Bottom of the lowest band, from local energies, in a body-centred tetragonal lattice with space group I4mm

A particle in the infinite continuum has H = −∇² + V, where

V = −0.5 C₁ − 0.2 C₂
C₁ = cos x sin z + cos y sin z
C₂ = sin 2z

The coordinates are the phases bᵢ·r of the conventional cell's reciprocal basis, so ∇² = ∂x² + ∂y² + 0.75∂z², with energies in units of ħ²b₁²/2m. Reciprocal vectors G = (h, j, l) have integer entries with h + j + l even, and |G|² = h² + j² + 0.75l². Bound the least energy E₀, which is measured from V's mean.

Bounds are rounded outwards (lower ones down, upper ones up). Percentages come from the printed numbers.

Term by term V ≥ −(0.5×2 + 0.2×1) = −1.2, and subdividing the cell proves V ≥ v = −1.07. To improve on E₀ ≥ −1.07, write H = (∇ + ∇S)†·(∇ + ∇S) + ε, with S real and periodic. Here ε = V + ∇²S − |∇S|² is the local energy of exp(−S). The first term is nonnegative and annihilates exp(−S), so min ε ≤ E₀ ≤ max ε (Barta).

Build S from C₁ and C₂. Each symmetrized wave C below has −∇²C = tC, so its coefficient in ∇Cᵢ·∇Cⱼ is that in CᵢCⱼ times (tᵢ + tⱼ − t)/2.

wave | t | size at most
C₁ | 1.75 | 2
C₂ | 3 | 1
C₃ = cos x cos z + cos y cos z | 1.75 | 2
C₄ = cos x cos y | 2 | 1
C₅ = cos 2z | 3 | 1
C₆ = cos 2x + cos 2y | 4 | 2
C₇ = cos x cos y cos 2z | 5 | 1
C₈ = cos 2x cos 2z + cos 2y cos 2z | 7 | 2
C₉ = cos x cos 3z + cos y cos 3z | 7.75 | 2
C₁₀ = cos 4z | 12 | 1

C₁² = 1/2 + C₄ − (1/2) C₅ + (1/4) C₆ − C₇ − (1/4) C₈, so |∇C₁|² = 7/8 + (3/4) C₄ − (1/8) C₅ − (1/16) C₆ + (3/4) C₇ + (7/16) C₈
C₁C₂ = (1/2) C₃ − (1/2) C₉, so ∇C₁·∇C₂ = (3/4) C₃ + (3/4) C₉
C₂² = 1/2 − (1/2) C₁₀, so |∇C₂|² = 3/2 + (3/2) C₁₀

For S = s₁C₁ + s₂C₂, ε has mean −0.875 s₁² − 1.5 s₂², and its terms include C₁ times −0.5 − 1.75 s₁ and C₂ times −0.2 − 3 s₂.

The coefficients −2/7 and −1/15 would make ∇²S cancel V. Tuned for a term-by-term estimate, S = −0.28 C₁ − 0.066 C₂ gives
ε = −0.075134 − 0.01 C₁ − 0.002 C₂ − 0.02772 C₃ − 0.0588 C₄ + 0.0098 C₅ + 0.0049 C₆ − 0.0588 C₇ − 0.0343 C₈ − 0.02772 C₉ − 0.006534 C₁₀.
The waves add up to at most 0.34522 in size, so E₀ ≥ −0.4204.

Tuned for the true minimum, S = −0.22 C₁ − 0.069 C₂ gives
ε = −0.0494915 − 0.115 C₁ + 0.007 C₂ − 0.02277 C₃ − 0.0363 C₄ + 0.00605 C₅ + 0.003025 C₆ − 0.0363 C₇ − 0.021175 C₈ − 0.02277 C₉ − 0.0071415 C₁₀.
At (0, 0, 0), ε ≈ −0.2506, and subdivision proves −0.2785 ≤ ε ≤ 0.223 everywhere.

Since min ε is concave in S, it can be maximized numerically, and then proved by subdivision. The listed waves join S in order of their terms' sizes in the last ε above. The shortfall is measured from the upper end of −0.07964 ≤ E₀ ≤ −0.07963, which Ritz's method and a Schur complement give in 749 fully symmetric functions (the ground state is positive, so it has that symmetry).

waves in S | rounded coefficients of C₁, C₂ | E₀ ≥ | relative shortfall | time
C₁ and C₂ | −0.22, −0.069 | −0.2778 | 249% | 57 ms
+ C₃, C₉ | −0.25, −0.040 | −0.2098 | 163% | 81 ms
+ C₄, C₇, C₈ | −0.29, −0.063 | −0.1052 | 32% | 0.6 s
+ C₅, C₆, C₁₀ | −0.28, −0.063 | −0.0983 | 23% | 1.9 s
+ 10 more from the previous row's ε | −0.28, −0.066 | −0.0865 | 8.6% | 0.9 s
+ 20 more from the previous row's ε | −0.28, −0.067 | −0.0838 | 5.2% | 1.5 s

Add one wave to C₁ and C₂ and optimize again, for six of the eight others. C₃ with a rounded coefficient of −0.024 gives E₀ ≥ −0.2102 (removing 34% of the shortfall), C₄ with −0.062 gives −0.1801 (49%), C₇ with −0.027 gives −0.1829 (48%), C₈ with −0.0089 gives −0.1974 (41%), C₉ with −0.0058 gives −0.2173 (31%) and C₁₀ with −0.0059 gives −0.2580 (10%).

Second-order perturbation theory gives −0.5²×(1/2)/1.75 − 0.2²×(1/2)/3 ≈ −0.07810, which is provably too high, by about 1.9% of |E₀|.